Charge transfer with five strictly correlated electrons on 9 sites of a triangular lattice

A finite lattice model has five electrons, at most one per site. Along two unit vectors at 60°, the sites are A (2,0), B (0,1), C (1,1), D (2,1), E (3,1), F (4,1), G (0,2), H (1,2), J (0,3):

     A
  B C D E F
   G H
    J

The Coulomb pair energy 36/r is rounded to w = 36, 21, 18, 14, 12, 10, 10, 9 at squared distances r² = 1, 3, 4, 7, 9, 12, 13, 16. For 0 ≤ x ≤ 0.7 the mean occupations are ρ = A 0.7, B 0.5, C 0.9 − x, D 1 − x, E 0.7, F 0.4, G 0.1 + x, H 0.4, J 0.3 + x. A plan is a mixture of configurations (lists of occupied sites) with these means, and V(x) is the least mean repulsion of any plan.

The pair energies are
   B  C  D  E  F  G  H  J
A 21 36 36 21 14 18 21 14
B    36 18 12  9 36 21 18
C       36 18 12 36 36 21
D          36 18 21 36 18
E             36 14 21 14
F                10 14 10
G                   36 36
H                      36

Lower bounds. For a potential u on the sites, let c be the least of repulsion minus summed u over the 126 configurations. Averaging over a plan gives V(x) ≥ c + Σ u_i ρ_i(x), a line of slope u_G + u_J − u_C − u_D. Each u below is optimal at the stated x, and a configuration that attains c is in brackets.
1. At x = 0, u = (44, 20, 71, 71, 40, 5, 22, 44, 0) has c = 270 − 246 = 24 (ABCDE) and Σuρ = 225.5 − 120x, so V ≥ 249.5 − 120x.
2. At x = 0.7, u = (21, 20, 44, 40, 29, 0, 52, 47, 30) has c = 221 − 169 = 52 (ABEGH) and Σuρ = 157.6 − 2x, so V ≥ 209.6 − 2x.
3. Lines 1 and 2 cross at x ≈ 0.34, where u = (33, 13, 52, 51, 32, 0, 32, 42, 13) has c = 208 − 142 = 66 (ABDEJ) and Σuρ = 173.7 − 58x, so V ≥ 239.7 − 58x.
4. Lines 1 and 3 cross at x ≈ 0.16, where u = (35, 12, 55, 57, 35, 0, 28, 42, 6) has c = 243 − 181 = 62 (ABDEH) and Σuρ = 182.9 − 78x, so V ≥ 244.9 − 78x.
5. Lines 2 and 3 cross at x ≈ 0.54, where u = (21, 16, 44, 43, 32, 0, 39, 38, 17) has c = 221 − 146 = 75 (ABEGH) and Σuρ = 151.9 − 31x, so V ≥ 226.9 − 31x.
6. Lines 1 and 4 cross at x ≈ 0.11, where u = (35, 12, 62, 64, 35, 0, 28, 49, 6) has c = 243 − 195 = 48 (ABDEH) and Σuρ = 199 − 92x, so V ≥ 247 − 92x.
7. Lines 3 and 4 cross at x = 0.26, where u = (33, 12, 52, 52, 33, 0, 28, 42, 9) has c = 208 − 139 = 69 (ABDEJ) and Σuρ = 173.3 − 67x, so V ≥ 242.3 − 67x.
8. Lines 3 and 5 cross at x ≈ 0.47, where u = (29, 16, 52, 50, 31, 0, 38, 45, 16) has c = 221 − 159 = 62 (ABEGH) and Σuρ = 173.4 − 48x, so V ≥ 235.4 − 48x.
9. Lines 2 and 5 cross at x ≈ 0.60, where u = (21, 17, 44, 43, 32, 0, 40, 38, 18) has c = 221 − 148 = 73 (ABEGH) and Σuρ = 152.8 − 29x, so V ≥ 225.8 − 29x.
10. Lines 1 and 6 cross at x ≈ 0.09, where u = (41, 18, 68, 68, 39, 4, 22, 43, 0) has c = 243 − 209 = 34 (ABCEH) and Σuρ = 215.2 − 114x, so V ≥ 249.2 − 114x.
11. Lines 4 and 7 cross at x ≈ 0.24, where u = (35, 12, 54, 56, 35, 0, 28, 42, 7) has c = 243 − 180 = 63 (ABDEH) and Σuρ = 181.3 − 75x, so V ≥ 244.3 − 75x.
12. Lines 3 and 7 cross at x ≈ 0.29, where u = (33, 13, 52, 51, 32, 0, 29, 42, 10) has c = 208 − 139 = 69 (ABDEJ) and Σuρ = 172.5 − 64x, so V ≥ 241.5 − 64x.
13. Lines 3 and 8 cross at x = 0.43, where u = (32, 16, 52, 50, 31, 0, 35, 42, 13) has c = 176 − 111 = 65 (ABDFJ) and Σuρ = 173.1 − 54x, so V ≥ 238.1 − 54x.

Upper bounds. At both ends, and wherever the highest line changes, a plan attains it:
x = 0: 0.2 ACDEJ + 0.2 BCDEH + 0.1 ABCDE + 0.1 ABDEH + 0.1 ACDFG + 0.1 ACDFH + 0.1 ACDFJ + 0.1 BCDEF costs 0.2·250 + 0.2·270 + 0.1·270 + 0.1·243 + 0.1·237 + 0.1·259 + 0.1·215 + 0.1·231 = 249.5.
Lines 1 and 10, x = 0.3/6 = 0.05: 0.2 ACDEJ + 0.2 BCDEH + 0.15 ABDEH + 0.15 ACDFG + 0.15 ACDFJ + 0.1 BCDEF + 0.05 ABCEH costs 0.2·250 + 0.2·270 + 0.15·243 + 0.15·237 + 0.15·215 + 0.1·231 + 0.05·243 = 243.5.
Lines 10 and 6, x = 2.2/22 = 0.1: 0.2 ABDEH + 0.2 ACDFG + 0.2 BCDEJ + 0.1 ACDEJ + 0.1 ACDFJ + 0.1 ACEFH + 0.1 BCDEH costs 0.2·243 + 0.2·237 + 0.2·227 + 0.1·250 + 0.1·215 + 0.1·229 + 0.1·270 = 237.8.
Lines 6 and 4, x = 2.1/14 = 0.15: 0.3 BCDEJ + 0.2 ABDEH + 0.15 ACDFG + 0.1 ACDFJ + 0.1 ACEFH + 0.05 ACDEJ + 0.05 ACEGH + 0.05 ADFGH costs 0.3·227 + 0.2·243 + 0.15·237 + 0.1·215 + 0.1·229 + 0.05·250 + 0.05·257 + 0.05·224 = 233.2.
Lines 4 and 11, x = 0.6/3 = 0.2: 0.3 BCDEJ + 0.2 ABDEH + 0.2 ACDFJ + 0.1 ACEFG + 0.1 ACEGH + 0.1 ADFGH costs 0.3·227 + 0.2·243 + 0.2·215 + 0.1·215 + 0.1·257 + 0.1·224 = 229.3.
Lines 11 and 7, x = 2/8 = 0.25: 0.3 BCDEJ + 0.15 ABDEJ + 0.15 ACEGH + 0.15 ADFGH + 0.1 ACDFJ + 0.05 ABDFH + 0.05 ACEFG + 0.05 ACEFH costs 0.3·227 + 0.15·208 + 0.15·257 + 0.15·224 + 0.1·215 + 0.05·208 + 0.05·215 + 0.05·229 = 225.55.
Lines 7 and 12, x = 0.8/3 = 4/15: 0.3 BCDEJ + 1/6 ACEGH + 1/6 ADFGH + 2/15 ABDEJ + 1/15 ABDFH + 1/15 ACDFJ + 1/15 ACEFJ + 1/30 ACEFG costs 0.3·227 + (1/6)·257 + (1/6)·224 + (2/15)·208 + (1/15)·208 + (1/15)·215 + (1/15)·196 + (1/30)·215 = 6733/30.
Lines 12 and 3, x = 1.8/6 = 0.3: 0.3 BCDEJ + 0.2 ACEGH + 0.2 ADFGH + 0.1 ABDEJ + 0.1 ABDFJ + 0.1 ACEFJ costs 0.3·227 + 0.2·257 + 0.2·224 + 0.1·208 + 0.1·176 + 0.1·196 = 222.3.
Lines 3 and 13, x = 1.6/4 = 0.4: 0.3 BCDEJ + 0.2 ACEGH + 0.2 ADFGJ + 0.1 ABDFJ + 0.1 ABEHJ + 0.1 AEFGH costs 0.3·227 + 0.2·257 + 0.2·195 + 0.1·176 + 0.1·199 + 0.1·205 = 216.5.
Lines 13 and 8, x = 2.7/6 = 0.45: 0.25 ADFGJ + 0.25 BCDEJ + 0.15 ABEHJ + 0.1 ACEGH + 0.1 AEFGH + 0.05 ABEGH + 0.05 ACEGJ + 0.05 BCDFJ costs 0.25·195 + 0.25·227 + 0.15·199 + 0.1·257 + 0.1·205 + 0.05·221 + 0.05·228 + 0.05·196 = 213.8.
Lines 8 and 5, x = 8.5/17 = 0.5: 0.2 ABEHJ + 0.2 ADFGJ + 0.2 BCDEJ + 0.1 ABEGH + 0.1 ACEGJ + 0.1 AEFGH + 0.1 CDFGJ costs 0.2·199 + 0.2·195 + 0.2·227 + 0.1·221 + 0.1·228 + 0.1·205 + 0.1·218 = 211.4.
Lines 5 and 9, x = 1.1/2 = 0.55: 0.25 ABEHJ + 0.25 ADFGJ + 0.15 ABEGH + 0.1 BCDEJ + 0.1 CEFGJ + 0.05 ACEGJ + 0.05 CDEGJ + 0.05 CDFGJ costs 0.25·199 + 0.25·195 + 0.15·221 + 0.1·227 + 0.1·207 + 0.05·228 + 0.05·250 + 0.05·218 = 209.85.
Lines 9 and 2, x = 16.2/27 = 0.6: 0.3 ABEHJ + 0.2 ADFGJ + 0.1 ABEGH + 0.1 ACEGJ + 0.1 BDEGJ + 0.1 CDFGJ + 0.1 CEFGJ costs 0.3·199 + 0.2·195 + 0.1·221 + 0.1·228 + 0.1·223 + 0.1·218 + 0.1·207 = 208.4.
x = 0.7: 0.2 ABEGJ + 0.2 ABEHJ + 0.2 AEGHJ + 0.1 ADFGJ + 0.1 BDFGJ + 0.1 CDFGJ + 0.1 CEFGJ costs 0.2·204 + 0.2·199 + 0.2·231 + 0.1·195 + 0.1·194 + 0.1·218 + 0.1·207 = 208.2.
Mixing neighbouring plans attains it in between, so V is exact throughout. Its greatest sag below its end-to-end chord is 9.5, and relative to that the largest gap was 118% with 2 lines, 21% with 3, 18% with 4, 6.0% with 5, 4.6% with 6 or 7, 2.5% with 8 or 9 and 1.3% with 10 to 12.

At a kink two potentials are optimal, so their difference stops a combination of counts n from fluctuating:
x | slope | in every optimal plan
0.05 | −120 → −114 | 3n(GJ) + 2n(EFH) + n(B) = 5, and also n(BGJ) = 1
0.1 | −114 → −92 | 6n(GHJ) + n(DEF) = 8
0.15 | −92 → −78 | n(CDH) = 2
0.2 | −78 → −75 | n(J) − n(CD) = −1
0.25 | −75 → −67 | n(J) − n(ACE) − 2n(D) = −3
4/15 | −67 → −64 | n(BGJ) − n(DE) = 0
0.3 | −64 → −58 | n(GJ) = 1
0.4 | −58 → −54 | 3n(BG) − n(ADE) = 1
0.45 | −54 → −48 | n(GHJ) − n(A) = 1
0.5 | −48 → −31 | 9n(AC) + 8n(DH) + n(BF) = 18, and also n(ABCF) = 2
0.55 | −31 → −29 | n(BGJ) = 2
0.6 | −29 → −2 | 4n(GJ) + 3n(H) + n(B) − n(DE) = 7, and also n(GHJ) = 2
For any bias b between −29 and −2, V(x) − bx is least at x = 0.6.